Rydberg blockade on a 30-site patch of the square lattice, at detuning Δ = 3

30 atoms sit on a square grid of spacing 1 (dots are empty):
  .  1  .  .  .  .
  .  2  3  4  5  .
  .  6  7  8  9 10
  . 11 12 13 14 15
 16 17 18 19 20  .
 21 22 23 24 25  .
  . 26 27 28 29  .
  .  .  .  . 30  .
A radius of 2.1 blockades 120 pairs. No such pair may be doubly excited. In units of half the Rabi frequency, H = −Σ σˣᵢ − Δk on the allowed configurations, where k counts excited atoms and Δ = 3. Bound the lowest energy E₀.

Bounds, including those on Hψ/ψ, ⟨k⟩ and the cliques' levels, are rounded outwards (lower ones down, upper ones up). Widths come from the printed bounds.

Keeping the blockade only inside the cliques {1,2,3,6}, {4,5,8}, {7,11,12,13,18}, {9,10,14,15}, {16,17,21,22}, {19,20,24,25}, {23,26,27,28}, {29,30} enlarges the space, which can only lower the energy. Each clique is then a superatom whose drive grows as √size, with lowest level −(3 + √(9 + 4×5))/2 > −4.193, −(3 + √(9 + 4×4))/2 = −4, −(3 + √(9 + 4×3))/2 > −3.792 and −(3 + √(9 + 4×2))/2 > −3.562, so E₀ ≥ −4.193 − 5×4 − 3.792 − 3.562 = −31.547.

Off-diagonal elements are ≤ 0, so E₀ ≥ min Hψ/ψ for any ψ > 0 (Barta). The N(k) configurations with k excitations leave at most F(k) atoms free to be excited. Take ψ = 1.05ᵏ. Then Hψ/ψ (last column) is lowest for an excited set that leaves the most free:
k | N | such a set | its free atoms | F | −k/1.05 − 3k − 1.05F ≥
0 | 1 | {} | {1…30} | 30 | −31.5
1 | 30 | {1} | {4,5,7…30} | 26 | −31.26
2 | 315 | {1,30} | {4,5,7…24,26,27} | 22 | −31.01
3 | 1470 | {1,4,10} | {11,12,16…30} | 17 | −29.71
4 | 3210 | {1,4,10,30} | {11,12,16…24,26,27} | 13 | −29.46
5 | 3206 | {1,4,10,20,30} | {11,12,16,17,21,22,23,26,27} | 9 | −29.22
6 | 1405 | {1,4,10,12,16,26} | {20,24,25,29,30} | 5 | −28.97
7 | 252 | {1,4,10,11,21,27,30} | {19,20} | 2 | −29.77
8 | 16 | {1,4,10,11,19,21,27,30} | {} | 0 | −31.62
So this ψ gives E₀ ≥ −31.62. From above, ψ = 5.2ᵏ weights the rows by N×27.04ᵏ, mostly k = 6 (7.0%), k = 7 (34.0%) and k = 8 (58.4%). The unrounded weights give ⟨k⟩ ≥ 7.501, so E₀ ≤ −(3 + 2/5.2)⟨k⟩ ≤ −25.38.

Now let ψ be any function of k. Barta gives E₀ ≥ −29.6 if every ratio r(k) = ψ(k+1)/ψ(k) has F(k)r(k) ≤ 29.6 − 3k − k/r(k−1). Rounding each down:
  r(0) = 29.6/30 → 0.986
  r(1) = (29.6 − 3 − 1/0.986)/26 → 0.984
  r(2) = (29.6 − 6 − 2/0.984)/22 → 0.98
  r(3) = (29.6 − 9 − 3/0.98)/17 → 1.031
  r(4) = (29.6 − 12 − 4/1.031)/13 → 1.055
  r(5) = (29.6 − 15 − 5/1.055)/9 → 1.095
  r(6) = (29.6 − 18 − 6/1.095)/5 → 1.224
  r(7) = (29.6 − 21 − 7/1.224)/2 → 1.44
and finally 29.6 − 24 − 8/1.44 ≈ 0.044 ≥ 0. This is a tridiagonal eigenproblem with squared off-diagonals (k+1)F(k) = 30, 52, 66, 68, 65, 54, 35, 16. Rayleigh's upper bound replaces F(k) by its mean (k+1)N(k+1)/N(k), giving 30, 2²×315/30 ≈ 42.0, 3²×1470/315 ≈ 42.0, 4²×3210/1470 ≈ 34.9, 5²×3206/3210 ≈ 25.0, 6²×1405/3206 ≈ 15.8, 7²×252/1405 ≈ 8.79, 8²×16/252 ≈ 4.06.

Or each excited atom brings its own factor:
atoms | neighbours | factor | true occupation ≈
1, 30 | 1: {2,3,6} | 1.75 | 0.87
10, 21 | 10: {5,8,9,14,15} | 1.38 | 0.17
15, 16 | 15: {9,10,13,14,20} | 1.63 | 0.73
2, 29 | 2: {1,3,4,6,7,11} | 1.13 | 0.03
5, 26 | 5: {3,4,8,9,10,14} | 1.6 | 0.61
4, 27 | 4: {2,3,5,7,8,9,13} | 1.38 | 0.27
3, 28 | 3: {1,2,4…8,12} | 0.48 | 0.0001
6, 25 | 6: {1,2,3,7,8,11,12,17} | 0.47 | 0.001
9, 22 | 9: {4,5,7,8,10,13,14,15,20} | 0.34 | 0.001
11, 20 | 11: {2,6,7,12,13,16,17,18,22} | 1.26 | 0.10
7, 24 | 7: {2,3,4,6,8,9,11,12,13,18} | 1.13 | 0.41
14, 17 | 14: {5,8,9,10,12,13,15,19,20,25} | 0.34 | 0.0004
8, 23 | 8: {3…7,9,10,12,13,14,19} | 0.33 | 0.001
12, 19 | 12: {3,6,7,8,11,13,14,17,18,19,23} | 1.26 | 0.37
13, 18 | 13: {4,7,8,9,11,12,14,15,18,19,20,24} | 0.34 | <0.0001
Of the 9905 configurations, none is worse than the first of these three:
  none excited, all free: −2×1.75 − 4×1.13 − 2×0.48 − 4×1.38 − 2×1.6 − 2×0.47 − 2×0.33 − 6×0.34 − 4×1.26 − 2×1.63 ≥ −29.640
  {1,4,10,12,20,22,28} excited, none free: −21 − 1/1.75 − 2/1.38 − 2/1.26 − 1/0.34 − 1/0.48 ≥ −29.633
  {1,4,10,11,19,21,27,30} excited, none free: −24 − 2/1.75 − 4/1.38 − 2/1.26 ≥ −29.629
So E₀ ≥ −29.640, against −31.62 with one factor.

Barta's and Rayleigh's bounds, each optimized separately, with parameters counted after symmetry and widths relative to the 3.0636 that driving provably gains below −24:
  ψ(k), from the two tridiagonal eigenvalues (8 parameters): [−29.5910, −25.4333], 136%
  a factor per excited atom (15 parameters): [−29.6185, −26.9027], 89%
  × a function of k (22 parameters): [−28.5912, −26.9058], 55%
  × a factor per free atom (36 parameters, 0.6 s): [−27.5078, −27.0142], 16%
  × pair factors at distance 2 in the blockade graph (119 parameters, 20 s): [−27.3298, −27.0406], 9.4%
  eigenvector (all 9905 configurations): [−27.0637, −27.0636]

Eigenvectors also give E₀ ≥ −25.2993 at Δ = 2.75 and −28.8591 at 3.25. By concavity in Δ, the ground state's ⟨k⟩ lies between 4(27.0636 − 25.2993) = 7.0572 and 4(28.8591 − 27.0636) = 7.182. So a measurement finds one of the 16 maximum independent sets with probability ≥ ⟨k⟩ − 7 ≥ 0.0572 (numerically 0.40).